Two-sided Dirac bounds for a muon bound to a Gaussian Ge nucleus

In the continuum in three dimensions (ħ = c = 1, unit mass), the radial Dirac equations are G′ + κG/r = (1 + E − V)F and F′ − κF/r = (1 − E + V)G, with V = −0.234 erf(0.59r)/r. This models a fixed nucleus with Z = 32, with rounded parameters and no other forces, and mc² is taken as 105.7 MeV. Bound the lowest level above −1 for κ = −3 (3d5/2) and κ = 2 (3d3/2). Errors are relative to the binding energy 1 − E.

Bounds are rounded outwards (lower ones down, upper ones up). Errors come from the printed numbers.

Eliminating F shows that Q = ∫[(G′ + κG/r)²/(1 + E − V) + (1 − E + V)G²] dr vanishes on an eigenfunction. Its denominator is positive for E > −1, as V ≤ 0. Completing the square with any guess y(r) for −F/G gives Q ≥ ∫(1 + y²)(L − E)G² dr, where L = V + (1 − y² + y′ − 2κy/r)/(1 + y²). So E ≥ inf L. Since Q falls as E rises, any G with Q < 0 at a trial energy under 1 puts a level below it (Talman's minimax). Averages are taken in G². From a simple start, and with coefficients from convex optimization, each step adds the term that does best and can be rounded and proved in interval arithmetic, with near ties going to the shorter formula. A few of the others, picked by rank, are compared with it, using unrounded and uncertified optima. The tables give L at a few radii, the lower bound's error, and the time to round and prove it. Errors are measured from the middle of a validated node count's interval.

Take κ = −3 (3d5/2). As V ≥ −0.234/r, E ≥ √(1 − (0.234/3)²) ≥ 0.9969533589 (0.00013%).
1. With y = 0.0390595, y′ + 6y/r = 0.234357/r and L ≥ 0.9969533589, tightest at r ≈ 7.8.
A node count gives 0.9969533627 < E < 0.9969533628.
step | L(10) | L(28) | L(43) | L(62) | L(90) | error | time
1 | 0.9969533589 | 0.9969533590 | 0.9969533590 | 0.9969533590 | 0.9969533590 | 0.00013% | 20 ms
G = r³ e^(−0.078r) has ⟨V⟩ ≈ −0.00608399638 and ⟨0.078²/(1.9969534 − V)⟩ ≈ 0.00303739271, whose sum is below −0.0030466, so E ≤ 0.9969534 (0.0012%). The Schrödinger equation gives about 0.99695800, rest mass included, which these bounds exclude even without the node count.

Take κ = 2 (3d3/2).
1. With y = −2.32/r + 0.036, y′ − 4y/r = 11.6/r² − 0.144/r and L ≥ 0.99682, tightest at r ≈ 38.
2. Adding r/(25 + r²) removes 99% of the error. That gain would be 99% as large with 1/(2 + r). With y = −2.32/r + 0.039 − 0.1693r/(25 + r²), y′ − 4y/r = 11.6/r² − 0.156/r + 0.8465(15 + r²)/(25 + r²)² and L ≥ 0.9969424, tightest at r ≈ 48.
3. Adding 1/(2 + r) removes 81% of the error. That gain would be 64% as large with r e^(−0.5r). With y = −2.29/r + 0.039108 − 0.053r/(25 + r²) − 0.15701/(2 + r), y′ − 4y/r = 11.45/r² − 0.156432/r + 0.265(15 + r²)/(25 + r²)² + 0.15701(8 + 5r)/(r(2 + r)²) and L ≥ 0.99694372, tightest at r ≈ 21 and 53.
A node count gives 0.9969440259 < E < 0.9969440260.
step | L(10) | L(28) | L(42) | L(62) | L(90) | error | time
1 | 1.00045 | 0.99689 | 0.99683 | 0.99692 | 0.99702 | 4.1% | 0.1 s
2 | 0.9970375 | 0.9969442 | 0.9969426 | 0.9969430 | 0.9969454 | 0.053% | 0.2 s
3 | 0.9969791 | 0.99694383 | 0.99694377 | 0.99694375 | 0.99694393 | 0.010% | 0.5 s
G = r³ e^(−0.079r) has ⟨V⟩ ≈ −0.0061619961 and ⟨(5/r − 0.079)²/(1.99694415 − V)⟩ ≈ 0.0031061454, whose sum is below −0.00305585, so E ≤ 0.99694415 (0.0041%). G = r^2.98 e^(−0.0781r) has ⟨V⟩ ≈ −0.006132680466 and ⟨(4.98/r − 0.0781)²/(1.99694403 − V)⟩ ≈ 0.003076709695, whose sum is below −0.00305597, so E ≤ 0.99694403 (0.00013%).

Without the node counts, the best bounds above put E(2) − E(−3) between −0.001024 and −0.000986 MeV, which fixes the sign of this spin–orbit splitting.